One electron on the bare nuclei of C₃H₄N₂O (SMILES Nc1ncco1)

The 10 nuclei of C₃H₄N₂O are fixed by this idealized Z-matrix, in bohr and degrees:
N1
C2 N1 2.5
N3 C2 2.5 N1 128.5
C4 N3 2.6 C2 103.5 N1 179
C5 C4 2.6 N3 110 C2 −1
O6 C5 2.55 C4 108 N3 0
H7 N1 1.9 C2 116 N3 −156
H8 N1 1.9 C2 115 N3 −20
H9 C4 2.05 N3 122 C2 179
H10 C5 2.05 C4 135.5 N3 180
One nonrelativistic electron in ℝ³ has H = −½Δ − Σ Zᵢ/rᵢ in atomic units. We enclose the deepest levels of this ion, C₃H₄N₂O⁴³⁺.

Bounds are rounded outwards (lower ones down, upper ones up). Percentages come from the printed numbers.

Near a nucleus Z, the other 9 attract by Φ + U₁ + U₂ + …, where the multipole Uₗ has the angular mean square (Mₗrˡ)²/(2l+1), so M₁ is the field. Its 1s level should be near e = −Z²/2 − Φ. Distances are shown rounded, but all sums use them unrounded.
N1: Φ = 6/2.5 + 7/4.50 + 6/6.47 + 6/6.42 + 8/4.36 + 2×1/1.9 + 1/8.37 + 1/8.19 ≈ 8.945, so e ≈ −33.445. The fields, 0.96 from C2, 0.42 from O6, 0.35 from N3, 0.28 from H7 and 5 more, combine to M₁ = 1.71; M₂ = 0.515 and M₃ = 0.262.
C2: Φ = 2×7/2.5 + 6/4.01 + 6/4.07 + 8/2.60 + 1/3.74 + 1/3.72 + 1/5.97 + 1/5.99 ≈ 12.517, so e ≈ −30.517. The fields, 1.2 from O6, 1.1 from N1, 1.1 from N3, 0.37 from C4 and 5 more, combine to M₁ = 0.784; M₂ = 0.819 and M₃ = 0.397.
N3: Φ = 7/4.50 + 6/2.5 + 6/2.6 + 6/4.26 + 8/4.28 + 1/6.06 + 1/4.91 + 1/4.08 + 1/6.29 ≈ 10.314, so e ≈ −34.814. The fields, 0.96 from C2, 0.89 from C4, 0.44 from O6, 0.35 from N1 and 5 more, combine to M₁ = 2.04; M₂ = 0.521 and M₃ = 0.238.
C4: Φ = 7/6.47 + 6/4.01 + 7/2.6 + 6/2.6 + 8/4.17 + 1/7.67 + 1/7.28 + 1/2.05 + 1/4.31 ≈ 10.488, so e ≈ −28.488. The fields, 1.0 from N3, 0.89 from C5, 0.46 from O6, 0.37 from C2 and 5 more, combine to M₁ = 1.86; M₂ = 0.553 and M₃ = 0.259.
C5: Φ = 7/6.42 + 6/4.07 + 7/4.26 + 6/2.6 + 8/2.55 + 1/7.04 + 1/7.76 + 1/4.19 + 1/2.05 ≈ 10.648, so e ≈ −28.648. The fields, 1.2 from O6, 0.89 from C4, 0.39 from N3, 0.36 from C2 and 5 more, combine to M₁ = 1.95; M₂ = 0.589 and M₃ = 0.287.
O6: Φ = 7/4.36 + 6/2.60 + 7/4.28 + 6/4.17 + 6/2.55 + 1/4.63 + 1/5.99 + 1/6.16 + 1/3.92 ≈ 10.142, so e ≈ −42.142. The fields, 0.92 from C5, 0.89 from C2, 0.38 from N3, 0.37 from N1 and 5 more, combine to M₁ = 1.91; M₂ = 0.513 and M₃ = 0.226.

Cutting space into disjoint balls and their exterior, with Neumann conditions, lowers every level. For a nucleus alone in a ball of radius d, the slopes of hydrogen's regular s and p solutions at Zd give floors, in units of Z²: O (d = 0.7) has its first two levels above −0.503×64 and −0.181×64; N (d = 0.8) has its first two levels above −0.503×49 and −0.181×49; C (d = 0.8) has its first two levels above −0.509×36 and −0.193×36; H (d = 0.6) has no level under −2.557. In C2's ball the others attract by at most Σ Z/(distance − 0.8) ≈ 2×7/1.7 + 6/3.21 + 6/3.27 + 8/1.80 + 1/2.94 + 1/2.92 + 1/5.17 + 1/5.19, which rounds up to 17.5. The exterior's potential is harmonic, so it is lowest on some ball's surface. For each ball, here are that attraction, the floors under its first two levels, and the floor under the potential on its surface.
ball | others | first | second | surface
N1 | 11.9 | −36.6 | −20.8 | −20.7
C2 | 17.5 | −35.9 | −24.5 | −25.0
N3 | 13.8 | −38.5 | −22.7 | −22.6
C4 | 14.1 | −32.5 | −21.1 | −21.6
C5 | 14.5 | −32.9 | −21.5 | −22.0
O6 | 13.0 | −45.2 | −24.6 | −24.5
H7 (the worst H) | 13.0 | −15.6 | – | −14.7
So at most 6 levels lie under ρ = −25, set by C2's surface, and the ground energy is at least −45.2, against −968 for the united atom.

With that count, Temple's lower bound lies about σ²/(−25 − e) under the energy of a trial function with variance σ². A plain 1s has σ² ≈ M₁²/Z² + 9M₂²/2Z⁴ + 45M₃²/Z⁶. The factor 1 + Σ Uₗ(1/(lZ²) + r/((l+1)Z)), over l ≤ L, cancels those multipoles and gains about 9M₁²/4Z⁴ + 15M₂²/2Z⁶ + 525M₃²/8Z⁸.
N1: σ² ≈ 1.71²/49 + 0.515²/534 + 0.262²/2614 ≈ 0.060, and with every remainder bounded it is at most 0.061, costing 0.061/8.45 = 0.0072. Polarizing gains 0.0027 + 1.7×10⁻⁵ + 7.8×10⁻⁷, and leaves σ² ≤ 0.00081, 0.00011, 7.1×10⁻⁵ for L = 1, 2, 3.
C2: σ² ≈ 0.784²/36 + 0.819²/288 + 0.397²/1037 ≈ 0.020, and with every remainder bounded it is at most 0.020, costing 0.020/5.52 = 0.0036. Polarizing gains 0.0011 + 0.00011 + 6.2×10⁻⁶, and leaves σ² ≤ 0.0028, 0.00021, 3.9×10⁻⁵ for L = 1, 2, 3.
N3: σ² ≈ 2.04²/49 + 0.521²/534 + 0.238²/2614 ≈ 0.085, and with every remainder bounded it is at most 0.086, costing 0.086/9.81 = 0.0088. Polarizing gains 0.0039 + 1.7×10⁻⁵ + 6.4×10⁻⁷, and leaves σ² ≤ 0.00078, 0.00015, 0.00012 for L = 1, 2, 3.
C4: σ² ≈ 1.86²/36 + 0.553²/288 + 0.259²/1037 ≈ 0.097, and with every remainder bounded it is at most 0.098, costing 0.098/3.49 = 0.028. Polarizing gains 0.0060 + 4.9×10⁻⁵ + 2.6×10⁻⁶, and leaves σ² ≤ 0.0019, 0.00040, 0.00032 for L = 1, 2, 3.
C5: σ² ≈ 1.95²/36 + 0.589²/288 + 0.287²/1037 ≈ 0.11, and with every remainder bounded it is at most 0.11, costing 0.11/3.65 = 0.030. Polarizing gains 0.0066 + 5.6×10⁻⁵ + 3.2×10⁻⁶, and leaves σ² ≤ 0.0022, 0.00049, 0.00039 for L = 1, 2, 3.
O6: σ² ≈ 1.91²/64 + 0.513²/910 + 0.226²/5825 ≈ 0.057, and with every remainder bounded it is at most 0.058, costing 0.058/17.1 = 0.0034. Polarizing gains 0.0020 + 7.5×10⁻⁶ + 2.0×10⁻⁷, and leaves σ² ≤ 0.00037, 4.2×10⁻⁵, 3.1×10⁻⁵ for L = 1, 2, 3.

Lehmann's method treats the 6 functions together: if (H−λ)(H−ρ) is negative on the span of m of them, m levels lie between λ and ρ. Terms between sites are bounded by Cauchy–Schwarz. This and Ritz's upper bounds take 0.7 s of interval arithmetic. The table has each level's enclosure without polarization, its widths before rounding as L grows, and the best enclosure.
level | near | L=0 | widths at L=1, 2, 3 | best | width/Φ
1 | O6 | [−42.1454, −42.1419] | 2×10⁻⁵, 2×10⁻⁶, 2×10⁻⁶ | [−42.144008, −42.144006] | 2×10⁻⁵%
2 | N3 | [−34.8229, −34.8140] | 8×10⁻⁵, 1×10⁻⁵, 1×10⁻⁵ | [−34.81799, −34.81797] | 0.0002%
3 | N1 | [−33.4518, −33.4445] | 9×10⁻⁵, 1×10⁻⁵, 8×10⁻⁶ | [−33.447320, −33.447311] | 0.0001%
4 | C2 | [−30.5206, −30.5169] | 0.0005, 4×10⁻⁵, 8×10⁻⁶ | [−30.518144, −30.518135] | 7×10⁻⁵%
5 | C5 | [−28.679, −28.648] | 0.0006, 0.0001, 0.0001 | [−28.6553, −28.6551] | 0.002%
6 | C4 | [−28.516, −28.487] | 0.0005, 0.0001, 9×10⁻⁵ | [−28.49390, −28.49379] | 0.001%

The N levels spread over at least 1.37, from N3 up to N1. The C levels spread over at least 2.02, from C2 up to C4. To more digits C5's e is in [−28.6484947, −28.6484946], so level 5 lies between 0.00660 and 0.00681 below it. The balls' −45.2 was 7.3% too low.